Effective mass along ∇x from the ground state's density, in a tetragonal lattice with space group P4₂/mbc

In the infinite continuum, H = −∇² + (∇²√ρ)/√ρ has ground state √ρ, where

ρ = 1 + 0.25 C₁ − 0.25 C₂
C₁ = cos 2x cos z − cos 2y cos z
C₂ = sin 2x sin y − sin x sin 2y

The coordinates are the phases of the reciprocal basis vectors, in which ∇² = ∂x² + ∂y² + 0.25∂z². For small k along ∇x the lowest band is φ|k|². Bound φ = m/m*, which is also a mean-field condensate's superfluid fraction at this density.

Bounds are rounded outwards (lower ones down, upper ones up). Percentages come from the printed numbers.

For periodic u, the state √ρ exp(iκ(x + u)) has energy κ²J, where J = ⟨ρ|∇(x + u)|²⟩ is a mean over the cell. The best u is exact to order κ², so φ = min J. Subdividing the cell proves 0.37 ≤ ρ ≤ 1.63, so φ ≥ 0.37. By Cauchy–Schwarz, any conserved current also gives a lower bound. A uniform one gives φ ≥ 1/⟨1/ρ⟩ ≥ 0.92, and straight streamlines (Leggett) the mean of each line's harmonic mean, φ ≥ 0.94. At fixed x, ρ averages to 1, so no u(x) improves on φ ≤ 1.

Any u has a residual r = ∇·ρ∇(x + u), and correcting it would lower J by exactly ⟨r (−∇·ρ∇)⁻¹ r⟩. Replacing ρ there by its extremes puts the minimum between J − R/0.37 and J − R/1.63, where R = ⟨r (−∇²)⁻¹ r⟩. These 21 waves are needed, with −∇²f = tf:

wave | t | mean square
f₁ = sin 2x cos z | 4.25 | 1/4
f₂ = cos 2x sin y | 5 | 1/4
f₃ = cos x sin 2y | 5 | 1/4
f₄ = sin y cos z | 1.25 | 1/4
f₅ = sin x cos y | 2 | 1/4
f₆ = sin 2x | 4 | 1/2
f₇ = cos 2x sin y cos z | 5.25 | 1/8
f₈ = cos x sin 2y cos z | 5.25 | 1/8
f₉ = sin 2x cos 2y | 8 | 1/4
f₁₀ = sin 2x cos 2y cos 2z | 9 | 1/8
f₁₁ = sin 3x cos y | 10 | 1/4
f₁₂ = sin x cos 3y | 10 | 1/4
f₁₃ = cos 3x sin 2y cos z | 13.25 | 1/8
f₁₄ = cos 2x sin 3y cos z | 13.25 | 1/8
f₁₅ = sin 4x | 16 | 1/2
f₁₆ = sin 4x cos 2z | 17 | 1/4
f₁₇ = cos 4x sin y cos z | 17.25 | 1/8
f₁₈ = cos x sin 4y cos z | 17.25 | 1/8
f₁₉ = sin 3x cos 3y | 18 | 1/4
f₂₀ = sin 4x cos 2y | 20 | 1/4
f₂₁ = sin 2x cos 4y | 20 | 1/4

∇x·∇C₁ = −2 f₁ and ∇x·∇C₂ = 2 f₂ − f₃. So u = 0 has r = −0.5 f₁ − 0.5 f₂ + 0.25 f₃ and R = 0.5²×(1/4)/4.25 + 0.5²×(1/4)/5 + 0.25²×(1/4)/5 ≈ 0.03033, giving 0.918 ≤ φ ≤ 0.982, which gains nothing from below. Next vary u in f₁, f₂ and f₃.

−∇·(C₁∇f₁) = −2 f₉ − (9/4) f₁₀ + 2 f₁₅ + (17/8) f₁₆
−∇·(C₂∇f₁) = (1/8) f₄ − (9/8) f₈ + (25/8) f₁₃ − (33/8) f₁₇
−∇·(C₁∇f₂) = (1/2) f₄ + (3/2) f₇ − (7/2) f₁₄ + (9/2) f₁₇
−∇·(C₂∇f₂) = (1/4) f₅ − (5/4) f₁₁ − (5/4) f₁₂ + 2 f₁₅ + (9/4) f₁₉ − (5/2) f₂₀
−∇·(C₁∇f₃) = (3/2) f₈ + (7/2) f₁₃ − (9/2) f₁₈
−∇·(C₂∇f₃) = (1/4) f₅ − (1/2) f₆ + (5/4) f₁₁ − (5/4) f₁₂ − (9/4) f₁₉ + (5/2) f₂₁

With coefficients c₁, c₂ and c₃, J = 1 + 0.25 c₁ + 0.25 c₂ − 0.125 c₃ + 1.0625 c₁² + 1.25 c₂² + 1.25 c₃². Near its minimum, u = −0.12 f₁ − 0.1 f₂ + 0.05 f₃ has J ≈ 0.96968 and
r = 0.01 f₁ + 0.00875 f₄ − 0.003125 f₅ − 0.00625 f₆ + 0.0375 f₇ + 0.015 f₈ − 0.06 f₉ − 0.0675 f₁₀ + 0.046875 f₁₁ + 0.015625 f₁₂ − 0.1375 f₁₃ − 0.0875 f₁₄ + 0.01 f₁₅ + 0.06375 f₁₆ + 0.23625 f₁₇ + 0.05625 f₁₈ − 0.084375 f₁₉ + 0.0625 f₂₀ + 0.03125 f₂₁.
Then R ≈ 0.001204 (its largest parts being 34% from f₁₇, 15% from f₁₃ and 9.3% from f₉), so 0.9664 ≤ φ ≤ 0.9690. The best u has the symmetry of ∇x·∇ρ, and all such waves up to a cutoff give:

symmetrized waves in u | J ≤ | φ ≥ | φ ≤ | width/(1 − φ) | time
14 with t ≤ 5 | 0.9697 | 0.9665 | 0.9690 | 7.9% | 14 ms
31 with t ≤ 9 | 0.9695 | 0.9668 | 0.9689 | 6.6% | 2 ms
72 with t ≤ 16.25 | 0.9692 | 0.9672 | 0.9687 | 4.7% | 10 ms
159 with t ≤ 27 | 0.968383 | 0.968290 | 0.968362 | 0.23% | 13 ms
352 with t ≤ 46.25 | 0.9683463 | 0.9683365 | 0.9683441 | 0.024% | 38 ms

So 1.0326907 ≤ m*/m ≤ 1.0326989. Second order in ρ − 1 gives 1 − 0.03033, which is provably too high, by about 4.2% of 1 − φ. Along ∇z, φ lies in [0.9981, 0.9982], so that direction is lighter.

Changing the modulation gives:

ρ | second order | certified φ
1 + 0.125 C₁ − 0.125 C₂ | 0.9924 | [0.9923, 0.9924]
1 − 0.25 C₂ | 0.9844 | [0.9840, 0.9841]
1 + 0.25 C₁ | 0.9853 | [0.9849, 0.9850]